Dicke model of 10 qubits with a direct dipole coupling

N = 10 qubits with Pauli matrices X, Y, Z couple to an untruncated mode through q = a + a† and y = ΣXᵢ/√N. In units of a's quantum,
H = a†a + 0.75ΣZᵢ + 0.3qy − 0.1y².
Enclose the ground energy E over all spin sectors, and ⟨q²⟩.

Bounds and percentage ranges are rounded outwards (lower ends down, upper ends up), and product states' energies are rounded up. Gaps and percentage errors come from the printed numbers.

With |A|² = A†A, a†a = |a − a†|²/4 + q²/4 − 1/2, so the commuting coordinates x = (q, y) have the potential xᵀKx/4, with K = [1, 0.6; 0.6, −0.4]. The qubits' splitting is Δ = 1.5. If their total spin were an oscillator (Holstein–Primakoff), the squared frequencies would be the eigenvalues of diag(1, 1.5)(K + diag(0, 1.5)), so z² − 2.65z + 1.11 = 0 and z ≈ 0.521, 2.13. The unrounded roots estimate E as (Σ√z − 2.5)/2 − 7.5 ≈ −7.65946. A product state with ⟨X⟩ = 0, and each mode in its best Gaussian state, gives E ≤ −7.60000. Ritz's method on 891 permutation-symmetric states about it gives E ≤ −7.65575, a gain of C ≈ 0.0558.

From below, subtract |A|²/4 for one operator A on each mode and each qubit, as if the ground state were a Gaussian in x.
For a: A = (a − a†) + 0.94q + 0.27y. Its commutator leaves (0.94 − 1)/2 = −0.03.
For a qubit: A = −icY + 1.25(X − y/√10) + (0.33q + 1.04y)/√10. Its own X has the weight 1.25 + (1.04 − 1.25)/10 = 1.229, so c = 1.5/1.229 ≈ 1.220504 makes the commutator supply 0.75Z. In the sum over the group, Σ(X − y/√N)² = N − y² and its cross terms cancel, so the group costs 10(c² + 1.25²)/4 ≤ 7.63033.
Let W's rows be the linear forms in x that end each A. What is left of K is
K + diag(0, 1.25²) − WᵀW = [0.0075, 0.003; 0.003, 0.008].
That is positive semidefinite, with the nonzero pivots 0.0075, 0.0068, so E ≥ −0.03 − 7.63033 = −7.66033.

With more digits, and with parts of W left out:
restriction | lower bound | gap/C | time
no x in the mode's A (adiabatic) | −8.107 | 8.1 | 10 ms
W diagonal | −7.987 | 5.9 | 10 ms
no q in the qubits' A | −7.718 | 1.1 | 10 ms
no y in the mode's A | −7.692 | 0.65 | 10 ms
no restriction | −7.65614 | 0.0070 | 10 ms
The oscillator estimate is too low by 5.9% to 6.7% of C.

Re-optimized squares give H + 0.01q² ≥ −7.64465 and H − 0.01q² ≥ −7.66795. Subtracting E ≤ −7.65575 and dividing shows 1.11 ≤ ⟨q²⟩ ≤ 1.22 in the ground state, where a's vacuum has 1.

With one thing changed, and C taken afresh in each row:
change | product state's ⟨X⟩ | its energy | oscillator estimate | E | gap/C
mode–qubit couplings × 0.25 | 0 | −7.600000 | −7.610632 | [−7.609540, −7.609527] | 0.0014
× 0.5 | 0 | −7.600000 | −7.619546 | [−7.618146, −7.618108] | 0.0021
× 0.75 | 0 | −7.60000 | −7.63526 | [−7.63323, −7.63310] | 0.0039
× 1.5 | 0 | −7.6000 | −7.7539 | [−7.7397, −7.7360] | 0.027
× 2 | 0.553 | −7.724 | unstable | [−8.012, −7.945] | 0.30
each N × 4 | 0 | −30.10000 | −30.15946 | [−30.15859, −30.15846] | 0.0022
each N × 20 | 0 | −150.100000 | −150.159458 | [−150.159283, −150.159254] | 4.9e-4